Relaxation rate of a birth–death process with stimulated and spontaneous emission

A count n = 0, 1, 2, … rises by one at rate b(n) = (n + 1) (stimulated and spontaneous emission) and falls by one at rate d(n) = 2n + 4n/(n + 6) (decay + Michaelis–Menten removal). Bound the generator's gap Δ, with no cut-off on n.

Bounds are rounded outwards (lower ones down, upper ones up), and the constant B in Hardy's inequality is rounded up. Percentages come from the printed bounds.

For any observable f, the differences f(n+1) − f(n) decay under a tridiagonal matrix whose row n is −d(n), a(n) = b(n) + d(n+1), −b(n+1). Constants drop out, so its lowest level is Δ. A positive trial vector with successive ratios v(n) gives Chen's Barta-type bound Δ ≥ inf κ(n), κ = a(n) − d(n)/v(n−1) − b(n+1)v(n).
With v = 1, κ = (n² + 13n + 66)/[(n + 6)(n + 7)], and runs 11/7, 10/7, 4/3, 19/15, 67/55, 13/11, …. Its infimum is the limit n → ∞, so Δ ≥ 1.
With v = 11/10, κ = (9n³ + 245n² + 1802n + 6336)/[110(n + 6)(n + 7)], and runs 48/35, 1.36, 1.39, 43/30, 82/55, 1.56, …. Its least value is at n = 1, so Δ ≥ 1.36.

From π(n+1)/π(n) = b(n)/d(n+1), the equilibrium π runs 0.60, 0.24, 0.094, 0.038, 0.016, 0.0068, 0.0029, …, with median 0. Hardy's inequality gives Δ ≥ 1/(4B), where B is the largest product of a tail's probability and the resistance Σ1/(πb) between it and the median. From the unrounded π, the largest is 0.3955 × 1.654 for n ≥ 1. So Δ ≥ 1/(4 × 0.655) ≥ 0.381.

To force κ ≥ x, take p(n) = b(n+1)v(n) from the pivots p(n) = a(n) − x − b(n)d(n)/p(n−1):
n | b | d | a | p at x = 1.41, rounded down | at 1.42, up
0 | 1 | 0 | 25/7 | 2.161 | 2.152
1 | 2 | 18/7 | 7 | 3.21 | 3.191
2 | 3 | 5 | 31/3 | 4.25 | 4.213
3 | 4 | 22/3 | 13.6 | 5.288 | 5.218
4 | 5 | 9.6 | 185/11 | 6.331 | 6.2
5 | 6 | 130/11 | 20 | 7.389 | 7.144
6 | 7 | 14 | 301/13 | 8.48 | 8.017
7 | 8 | 210/13 | 184/7 | 9.636 | 8.747
8 | 9 | 128/7 | 29.4 | 10.91 | 9.166
9 | 10 | 20.4 | 32.5 | 12.39 | 8.824
10 | 11 | 22.5 | 605/17 | 14.2 | 6.12
11 | 12 | 418/17 | 116/3 | 16.47 | −10.96
12 | 13 | 80/3 | 793/19 | – | –
As p(11) ≥ (5/4)b(12), continue with v = 5/4. Then κ(12 + j) − 1.41 ≥ (15j³ + 724j² + 10903j + 51078)/[100(j + 18)(j + 19)] ≥ 0, so Δ ≥ 1.41. The pivot −10.96 shows that a finite block has a level at or below 1.42, so Δ ≤ 1.42.

The same two tests, with x optimized:
pivots kept | tail v | Δ ≥ | Δ ≤ | width over the best upper bound | seconds
3 | 11/10 | 1.372 | 1.98 | 43% | 0.06
6 | 21/20 | 1.4117 | 1.53 | 8.4% | 0.06
9 | 21/20 | 1.41282 | 1.438 | 1.8% | 0.07
13 | 21/20 | 1.41364 | 1.4164 | 0.20% | 0.07
16 | 21/20 | 1.41376 | 1.41421 | 0.032% | 0.07
19 | 51/50 | 1.41379 | 1.41386 | 0.0050% | 0.06
22 | 51/50 | 1.41379 | 1.41381 | 0.0014% | 0.06

So 1.41379 ≤ Δ ≤ 1.41381, a width of 0.0014% of the upper bound. Hardy reaches 27% of that bound, and v = 11/10 reaches 96%. The test function n has ⟨b⟩/Var n ≈ 1.67/1.18, about 1.00 times that bound (uncertified).